Charge transfer with three strictly correlated electrons on 7 sites of a simple cubic lattice

A finite lattice model has three electrons, at most one per site. The sites are A (1,0,0), B (0,1,0), C (1,1,0), D (2,1,0), E (0,2,0), F (1,2,0), G (1,1,1). The screened pair energy 200 exp(−r/3)/r is rounded to w = 143, 88, 65, 51, 42 at squared distances r² = 1, 2, 3, 4, 5. For 0 ≤ x ≤ 0.9 the mean occupations are ρ = A 0.1 + x, B 0.9 − x, C x, D 0.6, E 0.9 − x, F 0.2, G 0.3. A plan is a mixture of configurations (lists of occupied sites) with these means, and V(x) is the least mean repulsion of any plan.

The pair energies are
   B   C   D   E   F   G
A 88 143  88  42  51  88
B    143  51 143  88  88
C        143  88 143 143
D             42  88  88
E                143  65
F                     88

Lower bounds. For a potential u on the sites, let c be the least of repulsion minus summed u over the 35 configurations. Averaging over a plan gives V(x) ≥ c + Σ u_i ρ_i(x), a line of slope u_A + u_C − u_B − u_E. Each u below is optimal at the stated x, and a configuration that attains c is in brackets.
1. At x = 0, u = (23, 124, 124, 0, 133, 101, 60) has c = 227 − 248 = −21 (ABF) and Σuρ = 271.8 − 110x, so V ≥ 250.8 − 110x.
2. At x = 0.9, u = (101, 64, 211, 101, 0, 64, 101) has c = 227 − 266 = −39 (ABD) and Σuρ = 171.4 + 248x, so V ≥ 132.4 + 248x.
3. Lines 1 and 2 cross at x ≈ 0.33, where u = (0, 64, 101, 0, 32, 23, 23) has c = 227 − 87 = 140 (ABF) and Σuρ = 97.9 + 5x, so V ≥ 237.9 + 5x.
4. Lines 1 and 3 cross at x ≈ 0.11, where u = (0, 78, 101, 0, 46, 37, 37) has c = 227 − 115 = 112 (ABF) and Σuρ = 130.1 − 23x, so V ≥ 242.1 − 23x.
5. Lines 2 and 3 cross at x ≈ 0.43, where u = (55, 55, 156, 55, 0, 55, 55) has c = 227 − 165 = 62 (ABD) and Σuρ = 115.5 + 156x, so V ≥ 177.5 + 156x.
6. Lines 2 and 5 cross at x ≈ 0.49, where u = (64, 64, 174, 64, 0, 64, 64) has c = 227 − 192 = 35 (ABD) and Σuρ = 134.4 + 174x, so V ≥ 169.4 + 174x.

Upper bounds. At both ends, and wherever the highest line changes, a plan attains it:
x = 0: 0.6 BDE + 0.2 BEG + 0.1 AEF + 0.1 BFG costs 0.6·236 + 0.2·296 + 0.1·236 + 0.1·264 = 250.8.
Lines 1 and 4, x = 8.7/87 = 0.1: 0.6 BDE + 0.1 ABF + 0.1 AEG + 0.1 BFG + 0.1 CEG costs 0.6·236 + 0.1·227 + 0.1·195 + 0.1·264 + 0.1·296 = 239.8.
Lines 4 and 3, x = 4.2/28 = 0.15: 0.5 BDE + 0.2 ABF + 0.15 CEG + 0.05 AEG + 0.05 BDG + 0.05 DEG costs 0.5·236 + 0.2·227 + 0.15·296 + 0.05·195 + 0.05·227 + 0.05·195 = 238.65.
Lines 3 and 5, x = 60.4/151 = 0.4: 0.3 BDG + 0.2 ABF + 0.2 ACE + 0.2 CDE + 0.1 ADE costs 0.3·227 + 0.2·227 + 0.2·273 + 0.2·273 + 0.1·172 = 239.9.
Lines 5 and 6, x = 8.1/18 = 0.45: 0.25 CDE + 0.2 ACE + 0.2 BDG + 0.15 ABD + 0.1 ABF + 0.1 AFG costs 0.25·273 + 0.2·273 + 0.2·227 + 0.15·227 + 0.1·227 + 0.1·227 = 247.7.
Lines 6 and 2, x = 37/74 = 0.5: 0.2 ABD + 0.2 ACE + 0.2 BDG + 0.2 CDE + 0.1 ACF + 0.1 AFG costs 0.2·227 + 0.2·273 + 0.2·227 + 0.2·273 + 0.1·337 + 0.1·227 = 256.4.
x = 0.9: 0.5 ACD + 0.2 ACF + 0.2 ACG + 0.1 ADG costs 0.5·374 + 0.2·337 + 0.2·374 + 0.1·264 = 355.6.
Mixing neighbouring plans attains it in between, so V is exact throughout. Its greatest sag below its end-to-end chord is 57.48, and relative to that the largest gap was 44% with 2 lines, 9.0% with 3 or 4 and 1.3% with 5.

At a kink two potentials are optimal, so their difference stops a combination of counts n from fluctuating:
x | slope | in every optimal plan
0.1 | −110 → −23 | 23n(D) − 23n(B) − 41n(F) − 64n(E) = −64, and also n(EF) = 1
0.15 | −23 → 5 | n(ACD) = 1
0.4 | 5 → 156 | 87n(E) + 64n(B) + 23n(FG) = 87, and also n(BE) = 1
0.45 | 156 → 174 | n(C) − n(E) = 0
0.5 | 174 → 248 | n(BEF) = 1
For any bias b between 5 and 156, V(x) − bx is least at x = 0.4.